Ising network of seven spins with a mode that reaches one spin

With Pauli matrices X, Y, Z, and no cut-off on the quanta, whose energy is the unit,
H = h + a†a + gV(a + a†), g = 0.8,
h = 0.5(X₁ + X₂ + X₃ + X₄ + X₅ + X₆ + X₇) − 0.5(Z₁Z₂ + Z₂Z₃ + Z₂Z₇ + Z₃Z₄ + Z₃Z₅ + Z₃Z₆ + Z₅Z₆),
V = Z₇.
Enclose the lowest energy E.

Bounds are rounded outwards (lower ones down, upper ones up). Gaps come from the printed numbers.

h has the lowest level −4.623. With |A|² = A†A, dropping |a + gV|² leaves h − 0.64V² ≥ −5.263, where
V² = 1.
The bound ignores the commutators
C = [h, V] = −iY₇,
D = [V, C] = −2X₇,
C†C = 1.

Eigenstates have ⟨[H, Va]⟩ = ⟨(C − V)a − gV²⟩ = 0. Adding cg times this and its adjoint turns the square into |a + g(1 − c)V − gcC|², and leaves h − g²[(1 + c²)V² − c(1 − c)D + c²C†C]. Its lowest level, a lower bound on E for any c, is at least −5.187 at c = 0.1, −5.169 at 0.15, −5.164 at 0.2, −5.170 at 0.25 and −5.188 at 0.3 (near the best of eleven values tried, 50 ms in all). For c = 0.2 the operator is
h − 0.6656V² + 0.1024D − 0.0256C†C = −0.6912 + 0.5(X₁ + X₂ + X₃ + X₄ + X₅ + X₆) + 0.2952X₇ − 0.5(Z₁Z₂ + Z₂Z₃ + Z₂Z₇ + Z₃Z₄ + Z₃Z₅ + Z₃Z₆ + Z₅Z₆).

The adiabatic bound works with the coordinate q = (a + a†)/2 instead. The zero-point energy of an oscillator of frequency κ gives a†a ≥ (1 − κ²)q² − (1 − κ)/2, and what is left can be minimized at each q. The lowest level of h + 1.6qV is concave in q, so it lies above its chords, and its slope is at most 1.6 in size. At q = 0, ±0.2, …, ±1 it is at least −4.623, −4.818, −5.095, −5.39, −5.694, −6.003. With κ = 0.35 the worst piece is −4.458 − 1.545q + 0.8775q² − 0.325, at q ≈ 0.880, so E ≥ −5.464. A finer and wider grid gives −5.463 at κ = 0.35, and a coherent state at q = 0.75 gives E ≤ −5.054.

Ritz gives −4.956 with 1 quantum, −5.060 with 2, −5.0975 with 4 and −5.0988411 with 8. From below, E ≥ x if every 128×128 pivot Fₙ = h + n − x − (n + 1)g²VFₙ₊₁⁻¹V is positive, where a completed square shows Fₙ ≥ n/2 for large n. With that and Ritz at 16 quanta, E is in [−5.0988413, −5.0988412] (0.2 s). Relative to the shift from h's level (≈ 0.476) the gaps are 34% (square), 14% (commutator) and 77% (adiabatic).

uncertified means | h | D
lowest level at c = 0 | −4.62 | 1.60
at c = 0.2 | −4.61 | 1.31
Ritz state, with ⟨a†a⟩ ≈ 0.49 | −4.51 | 0.83

As g varies, with the lower bounds on the left:
g | square | commutator (c) | adiabatic (κ) | E | coherent state
0.2 | −4.663 | −4.656 (0.2) | −4.731 (0.85) | [−4.649, −4.648] | −4.622
0.4 | −4.783 | −4.756 (0.2) | −4.920 (0.65) | [−4.729, −4.728] | −4.664
0.6 | −4.983 | −4.923 (0.2) | −5.162 (0.5) | [−4.874, −4.873] | −4.809
0.8 | −5.263 | −5.164 (0.2) | −5.463 (0.35) | [−5.099, −5.098] | −5.054
1.2 | −6.063 | −5.887 (0.15) | −6.278 (0.15) | [−5.832, −5.831] | −5.819
1.6 | −7.183 | −6.962 (0.1) | −7.401 (0.1) | [−6.928, −6.927] | −6.923